Local energies for hard-core bosons on a graph of six sites and six bonds

The bonds ⟨ij⟩ are 1–2, 2–3, 2–4, 3–5, 4–5, 5–6. N bosons, at most one to a site, have H = Σ [V nᵢnⱼ − t(bᵢ†bⱼ + bⱼ†bᵢ)]. Enclose the lowest eigenvalue E₀ for
  (a) N = 4; t = 1; V = 6 on 1–2, 5–6 and 2 elsewhere
  (b) N = 4; t = 1; V = 8 on 1–2, 5–6 and −4 elsewhere
  (c) N = 4; t = 1; V = 8

Bounds are rounded outwards (lower ones down, upper ones up). Percentages come from the rounded numbers as printed.

(a) No off-diagonal element is positive, so by Perron–Frobenius some ground state is nonnegative and has every symmetry. Up to the site permutations (3 4) and (1 6)(2 5), the amplitudes (with their weights) are ψ₁ on 111100 (2), ψ₂ on 111010 (4), ψ₃ on 111001 (4), ψ₄ on 110011 (1), ψ₅ on 101110 (2), ψ₆ on 101101 (1), ψ₇ on 011110 (1). The weight w counts the configurations that share an amplitude. H is symmetric for the squared norm Σ wψ², and ⟨H⟩ = Σ wψ(Hψ)/Σ wψ². On the amplitudes, H acts as
  (Hψ)₁ = 10ψ₁ − 2ψ₂
  (Hψ)₂ = −ψ₁ + 10ψ₂ − ψ₃ − ψ₅
  (Hψ)₃ = −ψ₂ + 8ψ₃ − ψ₄ − ψ₆
  (Hψ)₄ = −4ψ₃ + 12ψ₄
  (Hψ)₅ = −2ψ₂ + 4ψ₅ − ψ₆ − ψ₇
  (Hψ)₆ = −4ψ₃ − 2ψ₅
  (Hψ)₇ = −2ψ₅ + 8ψ₇
The row sums are 8, 7, 5, 8, 0, −6, 6, so E₀ ≥ −6 (Gershgorin).

For any positive ψ, the lowest level is a weighted average of the entry-by-entry ratios Hψ/ψ, as the overlap of ψ with that nonnegative ground state shows. So the least ratio is a lower bound (Barta), while ⟨H⟩ is an upper bound. ψ = (1, 1, 1, 1, 2, 6, 1) gives Hψ = (8, 6, 0, 8, −1, −8, 4), with ratios of about 8, 6, 0, 8, −0.5, −1.33, 4. The least gives E₀ ≥ −4/3 ≥ −1.3334, and ⟨H⟩ = (16 + 24 + 8 − 4 − 48 + 4)/(2 + 4 + 4 + 1 + 8 + 36 + 1) = 0.

ψ = (1, 1, 2, 1, 4, 16, 1) gives Hψ = (8, 3, −2, 4, −3, −16, 0), with ratios 8, 3, −1, 4, −0.75, −1, 0. The least gives E₀ ≥ −1, and ⟨H⟩ = (16 + 12 − 16 + 4 − 24 − 256)/(2 + 4 + 16 + 1 + 32 + 256 + 1) = −11/13 ≤ −0.8461.

ψ = (1, 3, 9, 3, 17, 74, 4) gives Hψ = (4, 3, −8, 0, −16, −70, −2), with ratios of about 4, 1, −0.89, 0, −0.94, −0.95, −0.5. The least gives E₀ ≥ −35/37 ≥ −0.9460, and ⟨H⟩ = (8 + 36 − 288 − 544 − 5180 − 8)/(2 + 36 + 324 + 9 + 578 + 5476 + 16) = −1992/2147 ≤ −0.9278.

Hence −0.9460 ≤ E₀ ≤ −0.9278, a gap of 2.0% of the trial energy's depth below the best unsymmetrized configuration (at 0). Numerically (uncertified) E₀ ≈ −0.9311, so the lower bound has 82% of the slack.

(b) Now
  (Hψ)₁ = −2ψ₂
  (Hψ)₂ = −ψ₁ − ψ₃ − ψ₅
  (Hψ)₃ = −ψ₂ + 4ψ₃ − ψ₄ − ψ₆
  (Hψ)₄ = −4ψ₃ + 16ψ₄
  (Hψ)₅ = −2ψ₂ − 8ψ₅ − ψ₆ − ψ₇
  (Hψ)₆ = −4ψ₃ − 2ψ₅
  (Hψ)₇ = −2ψ₅ − 16ψ₇
The row sums are −2, −3, 1, 12, −12, −6, −18, so E₀ ≥ −18.

ψ = (1, 1, 1, 1, 1, 1, 5) gives Hψ = (−2, −3, 1, 12, −16, −6, −82), with ratios −2, −3, 1, 12, −16, −6, −16.4. The least gives E₀ ≥ −82/5 = −16.4, and ⟨H⟩ = (−4 − 12 + 4 + 12 − 32 − 6 − 410)/(2 + 4 + 4 + 1 + 2 + 1 + 25) = −448/39 ≤ −11.4871.

ψ = (1, 1, 1, 1, 3, 1, 20) gives Hψ = (−2, −5, 1, 12, −47, −10, −326), with ratios of about −2, −5, 1, 12, −15.67, −10, −16.3. The least gives E₀ ≥ −163/10 = −16.3, and ⟨H⟩ = (−4 − 20 + 4 + 12 − 282 − 10 − 6520)/(2 + 4 + 4 + 1 + 18 + 1 + 400) = −682/43 ≤ −15.8604.

ψ = (1, 1, 1, 1, 11, 2, 86) gives Hψ = (−2, −13, 0, 12, −178, −26, −1398), with ratios of about −2, −13, 0, 12, −16.18, −13, −16.26. The least gives E₀ ≥ −699/43 ≥ −16.2559, and ⟨H⟩ = (−4 − 52 + 12 − 3916 − 52 − 120228)/(2 + 4 + 4 + 1 + 242 + 4 + 7396) ≤ −16.2341.

Hence −16.2559 ≤ E₀ ≤ −16.2341, a gap of 9.3% of the trial energy's depth below the best unsymmetrized configuration (at −16). Numerically E₀ ≈ −16.2500, so the upper bound has 73% of the slack.

(c) Now
  (Hψ)₁ = 24ψ₁ − 2ψ₂
  (Hψ)₂ = −ψ₁ + 24ψ₂ − ψ₃ − ψ₅
  (Hψ)₃ = −ψ₂ + 16ψ₃ − ψ₄ − ψ₆
  (Hψ)₄ = −4ψ₃ + 16ψ₄
  (Hψ)₅ = −2ψ₂ + 16ψ₅ − ψ₆ − ψ₇
  (Hψ)₆ = −4ψ₃ − 2ψ₅
  (Hψ)₇ = −2ψ₅ + 32ψ₇
The row sums are 22, 21, 13, 12, 12, −6, 30, so E₀ ≥ −6.

ψ = (1, 1, 1, 1, 1, 6, 1) gives Hψ = (22, 21, 8, 12, 7, −6, 30), with ratios 22, 21, 8, 12, 7, −1, 30. The least gives E₀ ≥ −1, and ⟨H⟩ = (44 + 84 + 32 + 12 + 14 − 36 + 30)/(2 + 4 + 4 + 1 + 2 + 36 + 1) = 18/5 = 3.6.

ψ = (1, 1, 1, 1, 1, 13, 1) gives Hψ = (22, 21, 1, 12, 0, −6, 30), with ratios of about 22, 21, 1, 12, 0, −0.46, 30. The least gives E₀ ≥ −6/13 ≥ −0.4616, and ⟨H⟩ = (44 + 84 + 4 + 12 − 78 + 30)/(2 + 4 + 4 + 1 + 2 + 169 + 1) = 32/61 ≤ 0.5246.

ψ = (1, 1, 5, 2, 5, 78, 1) gives Hψ = (22, 13, −1, 12, −1, −30, 22), with ratios of about 22, 13, −0.2, 6, −0.2, −0.38, 22. The least gives E₀ ≥ −5/13 ≥ −0.3847, and ⟨H⟩ = (44 + 52 − 20 + 24 − 10 − 2340 + 22)/(2 + 4 + 100 + 4 + 50 + 6084 + 1) = −2228/6245 ≤ −0.3567.

Hence −0.3847 ≤ E₀ ≤ −0.3567, a gap of 7.8% of the trial energy's depth below the best unsymmetrized configuration (at 0). Numerically E₀ ≈ −0.3731, so the upper bound has 59% of the slack.